The minimal polynomial of six Majorana fermions with four couplings

The γᵢ are Hermitian, with γᵢγⱼ + γⱼγᵢ = 2δᵢⱼ, and act on 8 states, of both fermion parities. A string is a Hermitian product such as iγ₁γ₂, and squares to 1. Without writing a matrix, find the lowest eigenvalue E₀ of
  (a) H = iγ₃γ₆ − γ₁γ₂γ₄γ₆ + γ₁γ₃γ₄γ₆ − γ₂γ₄γ₅γ₆
  (b) H = −4iγ₃γ₆ + γ₁γ₂γ₄γ₆ + 3γ₁γ₃γ₄γ₆ + 3γ₂γ₄γ₅γ₆
  (c) H = −4iγ₃γ₆ + γ₁γ₂γ₄γ₆ − 2γ₁γ₃γ₄γ₆ + 3γ₂γ₄γ₅γ₆
  (d) H = −2iγ₃γ₆ + 4γ₁γ₂γ₄γ₆ − 2γ₁γ₃γ₄γ₆ − γ₂γ₄γ₅γ₆

Bounds are rounded outwards (lower ones down, upper ones up). Percentages come from the rounded numbers as printed, and are rounded up.

(a) In H², only commuting pairs leave cross terms:
  2(iγ₃γ₆)(γ₁γ₃γ₄γ₆) = 2iγ₁γ₄
  2(γ₁γ₃γ₄γ₆)(−γ₂γ₄γ₅γ₆) = 2γ₁γ₂γ₃γ₅
Multiplying on,
  H² = 4 + 2iγ₁γ₄ + 2γ₁γ₂γ₃γ₅
  H³ = 6iγ₃γ₆ − 4γ₁γ₂γ₄γ₆ + 8γ₁γ₃γ₄γ₆ − 6γ₂γ₄γ₅γ₆ − 2iγ₂γ₆ − 2γ₃γ₄γ₅γ₆
  H⁴ = 24 + 16iγ₁γ₄ + 16γ₁γ₂γ₃γ₅

Try H⁴ = a + bH + cH² + dH³. Four of the coefficients require
  iγ₁γ₄: 2c = 16
  iγ₂γ₆: −2d = 0
  constant: a + 4c = 24
  iγ₃γ₆: b + 6d = 0
The only solution is a = −8, b = 0, c = 8, d = 0, and it fits every string. No lower degree works, so the eigenvalues are exactly the roots of x⁴ − 8x² + 8. The largest x² is 4 + 2√2 ≈ 6.8284, so E₀ = −√(4 + 2√2).

For comparison, start from the uniform mixture with iγ₁γ₄ = 1, iγ₃γ₆ = −1. With c = cos θ and s = sin θ, U = exp(iθG/2) has U†PU = cP + i·sPG if P anticommutes with G. Apply U in turn for
  G = γ₂γ₃γ₄γ₅, c₁ = 21/29, s₁ = 20/29
  G = iγ₂γ₃, c₂ = 12/13, s₂ = 5/13
Only products of the fixed strings have nonzero means in the starting state, so ⟨iγ₃γ₆⟩ = −c₁c₂ = −252/377, ⟨γ₁γ₂γ₄γ₆⟩ = s₂ = 5/13, ⟨γ₁γ₃γ₄γ₆⟩ = −c₂ = −12/13, ⟨γ₂γ₄γ₅γ₆⟩ = s₁c₂ = 240/377. This gives ⟨H⟩ = −252/377 − 5/13 − 12/13 − 240/377 = −985/377 ≤ −2.6127. So −2.6132 ≤ E₀ ≤ −2.6131, and that state misses at most 0.020% of E₀.

(b) The cross terms are
  2(−4iγ₃γ₆)(3γ₁γ₃γ₄γ₆) = −24iγ₁γ₄
  2(3γ₁γ₃γ₄γ₆)(3γ₂γ₄γ₅γ₆) = −18γ₁γ₂γ₃γ₅
Multiplying on,
  H² = 35 − 24iγ₁γ₄ − 18γ₁γ₂γ₃γ₅
  H³ = −212iγ₃γ₆ + 35γ₁γ₂γ₄γ₆ + 255γ₁γ₃γ₄γ₆ + 159γ₂γ₄γ₅γ₆ − 24iγ₂γ₆ − 18γ₃γ₄γ₅γ₆
  H⁴ = 2125 − 1680iγ₁γ₄ − 1260γ₁γ₂γ₃γ₅

Try H⁴ = a + bH + cH² + dH³. Four of the coefficients require
  iγ₁γ₄: −24c = −1680
  iγ₂γ₆: −24d = 0
  constant: a + 35c = 2125
  iγ₃γ₆: −4b − 212d = 0
The only solution is a = −325, b = 0, c = 70, d = 0, which fits every string and gives x⁴ − 70x² + 325 = (x² − 65)(x² − 5). The factor x² − 65 first vanishes at −√65 ≈ −8.06 and x² − 5 first vanishes at −√5 ≈ −2.24. The lowest root is −√65 ≈ −8.0623.

Dividing out that root leaves q(x) = x³ − √65 x² − 5x + 5√65, with q(E₀) = −120√65, and the projector on the lowest level is
  q(H)/q(E₀) = (1/4)[1 + (32i√65/325)γ₃γ₆ − (√65/65)γ₁γ₂γ₄γ₆ − (8√65/65)γ₁γ₃γ₄γ₆ − (24√65/325)γ₂γ₄γ₅γ₆ − (4i/5)γ₁γ₄ − (3/5)γ₁γ₂γ₃γ₅ + (4i√65/325)γ₂γ₆ + (3√65/325)γ₃γ₄γ₅γ₆].
Its trace is 8·(1/4) = 2, the number of ground states, and each coefficient in the bracket is that string's mean over them. As a check, ⟨H⟩ = −4·(32√65/325) − √65/65 + 3·(−8√65/65) + 3·(−24√65/325) = −√65.

(c) The cross terms are
  2(−4iγ₃γ₆)(−2γ₁γ₃γ₄γ₆) = 16iγ₁γ₄
  2(−2γ₁γ₃γ₄γ₆)(3γ₂γ₄γ₅γ₆) = 12γ₁γ₂γ₃γ₅
Multiplying on,
  H² = 30 + 16iγ₁γ₄ + 12γ₁γ₂γ₃γ₅
  H³ = −152iγ₃γ₆ + 30γ₁γ₂γ₄γ₆ − 160γ₁γ₃γ₄γ₆ + 114γ₂γ₄γ₅γ₆ + 16iγ₂γ₆ + 12γ₃γ₄γ₅γ₆
  H⁴ = 1300 + 960iγ₁γ₄ + 720γ₁γ₂γ₃γ₅

Try H⁴ = a + bH + cH² + dH³. Four of the coefficients require
  iγ₁γ₄: 16c = 960
  iγ₂γ₆: 16d = 0
  constant: a + 30c = 1300
  iγ₃γ₆: −4b − 152d = 0
The only solution is a = −500, b = 0, c = 60, d = 0, which fits every string and gives x⁴ − 60x² + 500 = (x² − 50)(x² − 10). The factor x² − 50 first vanishes at −5√2 ≈ −7.07 and x² − 10 first vanishes at −√10 ≈ −3.16. The lowest root is −5√2 ≈ −7.0711.

Now q(x) = x³ − 5√2 x² − 10x + 50√2, with q(E₀) = −400√2, and
  q(H)/q(E₀) = (1/4)[1 + (14i√2/25)γ₃γ₆ − (√2/10)γ₁γ₂γ₄γ₆ + (7√2/10)γ₁γ₃γ₄γ₆ − (21√2/50)γ₂γ₄γ₅γ₆ + (4i/5)γ₁γ₄ + (3/5)γ₁γ₂γ₃γ₅ − (2i√2/25)γ₂γ₆ − (3√2/50)γ₃γ₄γ₅γ₆].
Its trace is 8·(1/4) = 2. As a check, ⟨H⟩ = −4·(14√2/25) − √2/10 − 2·(7√2/10) + 3·(−21√2/50) = −5√2.

(d) The cross terms are
  2(−2iγ₃γ₆)(−2γ₁γ₃γ₄γ₆) = 8iγ₁γ₄
  2(−2γ₁γ₃γ₄γ₆)(−γ₂γ₄γ₅γ₆) = −4γ₁γ₂γ₃γ₅
Multiplying on,
  H² = 25 + 8iγ₁γ₄ − 4γ₁γ₂γ₃γ₅
  H³ = −66iγ₃γ₆ + 100γ₁γ₂γ₄γ₆ − 70γ₁γ₃γ₄γ₆ − 33γ₂γ₄γ₅γ₆ + 32iγ₂γ₆ − 16γ₃γ₄γ₅γ₆
  H⁴ = 705 + 400iγ₁γ₄ − 200γ₁γ₂γ₃γ₅

Try H⁴ = a + bH + cH² + dH³. Four of the coefficients require
  iγ₁γ₄: 8c = 400
  iγ₂γ₆: 32d = 0
  constant: a + 25c = 705
  iγ₃γ₆: −2b − 66d = 0
The only solution is a = −545, b = 0, c = 50, d = 0, which fits every string and gives x⁴ − 50x² + 545. The largest x² is 25 + 4√5 ≈ 33.9443, so E₀ = −√(25 + 4√5).

For comparison, start from the uniform mixture with iγ₁γ₄ = iγ₃γ₆ = 1. Apply U in turn for
  G = iγ₂γ₃, c₁ = 21/29, s₁ = 20/29
  G = γ₂γ₃γ₄γ₅, c₂ = 15/17, s₂ = −8/17
Then ⟨iγ₃γ₆⟩ = c₁c₂ = 315/493, ⟨γ₁γ₂γ₄γ₆⟩ = −s₁ = −20/29, ⟨γ₁γ₃γ₄γ₆⟩ = c₁ = 21/29, ⟨γ₂γ₄γ₅γ₆⟩ = −c₁s₂ = 168/493. This gives ⟨H⟩ = −2·(315/493) + 4·(−20/29) − 2·(21/29) − 168/493 = −2872/493 ≤ −5.8255. So −5.8262 ≤ E₀ ≤ −5.8261, and that state misses at most 0.013% of E₀.